The zero-point energy of springs on an infinite decorated chain of three sites per cell

Each site has a position x and a momentum p = −i∂/∂x. H is the sum of h over all shifts of the site numbers by multiples of 3. Enclose the ground-state energy per cell, e₀, for
  (a) 2h = p₁² + p₂² + p₃² + 3x₁² + 2x₂² + x₃² + 3(x₁ − x₂)² + 4(x₁ − x₃)² + 4(x₂ − x₄)² + 4(x₂ − x₅)² + (x₃ − x₅)²
  (b) 2h = p₁² + p₂² + p₃² + 2x₁² + x₂² + x₃² + 4(x₁ − x₂)² + 4(x₁ − x₃)² + 4(x₂ − x₄)² + 2(x₂ − x₅)² + 2(x₃ − x₅)²

Bounds are rounded outwards (lower ones down, upper ones up), and the rounded matrix W has its diagonal lowered where the proof needs it. Percentages come from the rounded numbers as printed.

(a) The potential is xᵀKx/2, with K = {K₁₁ = 14, K₁₂ = −3, K₁₃ = −4, K₂₂ = 18, K₂₄ = −4, K₂₅ = −4, K₃₃ = 6, K₃₅ = −1}, symmetric and periodic, with traces taken per cell. Dropping the springs gives e₀ ≥ 1/2 + √2/2 + √3/2 ≥ 2.0731, and a product of Gaussians gives e₀ ≤ ½Σ√Kᵢᵢ = 3√2/2 + √6/2 + √14/2 ≤ 5.2169. The exact answer is ½ tr √K, so let W be a rounded, symmetric √K. With A = ∇ + Wx and R = K − W², 2H = A†·A + ΣWᵢᵢ + xᵀRx. If R is diagonally dominant then R ⪰ 0, and ½ tr W is a lower bound. The energy of the state exp(−xᵀWx/2) exceeds that by ¼ tr(RW⁻¹), which is at most (tr R)/(4w) if W ⪰ w > 0.

Keeping only the diagonal and the bonds, take W = {W₁₁ = 3.2, W₁₂ = −0.4, W₁₃ = −0.7, W₂₂ = 3.5, W₂₄ = −0.6, W₂₅ = −0.5, W₃₃ = 1.9, W₃₅ = −0.2}.
Then R = {R₁₁ = 2.75, R₁₂ = −0.62, R₁₃ = −0.43, R₁₄ = −0.24, R₁₅ = −0.34, R₂₂ = 4.69, R₂₃ = −0.38, R₂₄ = −0.18, R₂₅ = −0.74, R₂₆ = −0.42, R₂₇ = −0.3, R₂₈ = −0.25, R₃₃ = 1.86, R₃₄ = −0.08, R₃₅ = 0.08, R₃₇ = −0.12, R₃₈ = −0.1}, whose diagonal dominates by 0.2, 0.29, 0.25. So e₀ ≥ 4.3. Gershgorin's discs give w = 1, and e₀ ≤ 4.3 + 9.3/(4·1) = 6.625, which does not improve on the earlier upper bound.

Take W = {W₁₁ = 3.4, W₁₂ = −0.45, W₁₃ = −0.7, W₁₄ = −0.05, W₁₅ = −0.05, W₂₂ = 3.9, W₂₃ = −0.05, W₂₄ = −0.55, W₂₅ = −0.55, W₂₆ = −0.05, W₂₇ = −0.05, W₂₈ = −0.05, W₃₃ = 2, W₃₄ = −0.05, W₃₅ = −0.15}.
Then R = {R₁₁ = 1.4325, R₁₂ = −0.12, R₁₃ = −0.28, R₁₄ = 0.0075, R₁₅ = −0.0375, R₁₆ = −0.06, R₁₇ = −0.0525, R₁₈ = −0.0525, R₁₉ = −0.0025, R₁,₁₀ = −0.0025, R₁,₁₁ = −0.0025, R₂₂ = 1.6425, R₂₃ = −0.1575, R₂₄ = −0.325, R₂₅ = −0.0725, R₂₆ = −0.1275, R₂₇ = 0.01, R₂₈ = 0.03, R₂₉ = −0.065, R₂,₁₀ = −0.0575, R₂,₁₁ = −0.0575, R₂,₁₂ = −0.0025, R₂,₁₃ = −0.0025, R₂,₁₄ = −0.0025, R₃₃ = 1.48, R₃₄ = 0.1375, R₃₅ = −0.2025, R₃₆ = −0.045, R₃₇ = −0.0875, R₃₈ = −0.0875, R₃₉ = −0.0075, R₃,₁₀ = −0.0075, R₃,₁₁ = −0.0075}, whose diagonal dominates by 0.125, 0.06, 0.15. So e₀ ≥ 4.65. Gershgorin's discs give w = 1, and e₀ ≤ 4.65 + 4.555/(4·1) = 4631/800 ≤ 5.7888, which does not improve on the earlier upper bound.

Hence 4.65 ≤ e₀ ≤ 5.2169, a gap of 18% of the upper bound on what the springs add (5.2169 − 2.0731 = 3.1438). Numerically (uncertified) e₀ ≈ 5.0281, so the lower bound has 67% of the slack.

(b) Now K = {K₁₁ = 14, K₁₂ = −4, K₁₃ = −4, K₂₂ = 15, K₂₄ = −4, K₂₅ = −2, K₃₃ = 7, K₃₅ = −2}. Without springs, e₀ ≥ 1 + √2/2 ≥ 1.7071, and a product of Gaussians gives e₀ ≤ ½Σ√Kᵢᵢ = √7/2 + √14/2 + √15/2 ≤ 5.1302.

Keeping only the diagonal and the bonds, take W = {W₁₁ = 3.1, W₁₂ = −0.6, W₁₃ = −0.7, W₂₂ = 3.1, W₂₄ = −0.6, W₂₅ = −0.3, W₃₃ = 2, W₃₅ = −0.3}.
Then R = {R₁₁ = 3.18, R₁₂ = −0.46, R₁₃ = −0.43, R₁₄ = −0.36, R₁₅ = −0.39, R₂₂ = 4.4, R₂₃ = −0.51, R₂₄ = −0.46, R₂₅ = −0.5, R₂₆ = −0.42, R₂₇ = −0.18, R₂₈ = −0.09, R₃₃ = 2.42, R₃₄ = −0.18, R₃₅ = −0.47, R₃₇ = −0.18, R₃₈ = −0.09}, whose diagonal dominates by 0.18, 0.24, 0.14. So e₀ ≥ 4.1. Gershgorin's discs give w = 1, and e₀ ≤ 4.1 + 10/(4·1) = 6.6, which does not improve on the earlier upper bound.

Keeping only the entries with |i − j| ≤ 6, take W = {W₁₁ = 3.44, W₁₂ = −0.6, W₁₃ = −0.68, W₁₄ = −0.06, W₁₅ = −0.06, W₁₆ = −0.02, W₁₇ = −0.02, W₂₂ = 3.6, W₂₃ = −0.1, W₂₄ = −0.6, W₂₅ = −0.34, W₂₆ = −0.08, W₂₇ = −0.04, W₂₈ = −0.02, W₃₃ = 2.4, W₃₄ = −0.06, W₃₅ = −0.34, W₃₆ = −0.02, W₃₇ = −0.04, W₃₈ = −0.02, W₃₉ = −0.02}.
Then R = {R₁₁ = 0.9652, R₁₂ = −0.1324, R₁₃ = −0.1652, R₁₄ = −0.0664, R₁₅ = −0.076, R₁₆ = 0.006, R₁₇ = 0.0456, R₁₈ = −0.0684, R₁₉ = −0.0336, R₁,₁₀ = −0.0056, R₁,₁₁ = −0.0028, R₁,₁₂ = −0.0008, R₁,₁₃ = −0.0004, R₂₂ = 0.9504, R₂₃ = 0.0012, R₂₄ = −0.1084, R₂₅ = −0.0344, R₂₆ = 0.008, R₂₇ = 0.0088, R₂₈ = −0.0608, R₂₉ = −0.072, R₂,₁₀ = −0.0432, R₂,₁₁ = −0.0176, R₂,₁₂ = −0.004, R₂,₁₃ = −0.0016, R₂,₁₄ = −0.0004, R₃₃ = 0.638, R₃₄ = 0.0236, R₃₅ = −0.1072, R₃₆ = −0.0104, R₃₇ = −0.0184, R₃₈ = −0.034, R₃₉ = 0.038, R₃,₁₀ = −0.0312, R₃,₁₁ = −0.0232, R₃,₁₂ = −0.0032, R₃,₁₃ = −0.0024, R₃,₁₄ = −0.0008, R₃,₁₅ = −0.0004}, whose diagonal dominates by 0.0064, 0.032, 0.0024. So e₀ ≥ 4.72. Gershgorin's discs give w = 0.98, and e₀ ≤ 4.72 + 2.5536/(4·0.98) = 188/35 ≤ 5.3715, which does not improve on the earlier upper bound.

Hence 4.72 ≤ e₀ ≤ 5.1302, a gap of 12% of the upper bound on what the springs add (5.1302 − 1.7071 = 3.4231). Numerically e₀ ≈ 4.9217, so the upper bound has 51% of the slack.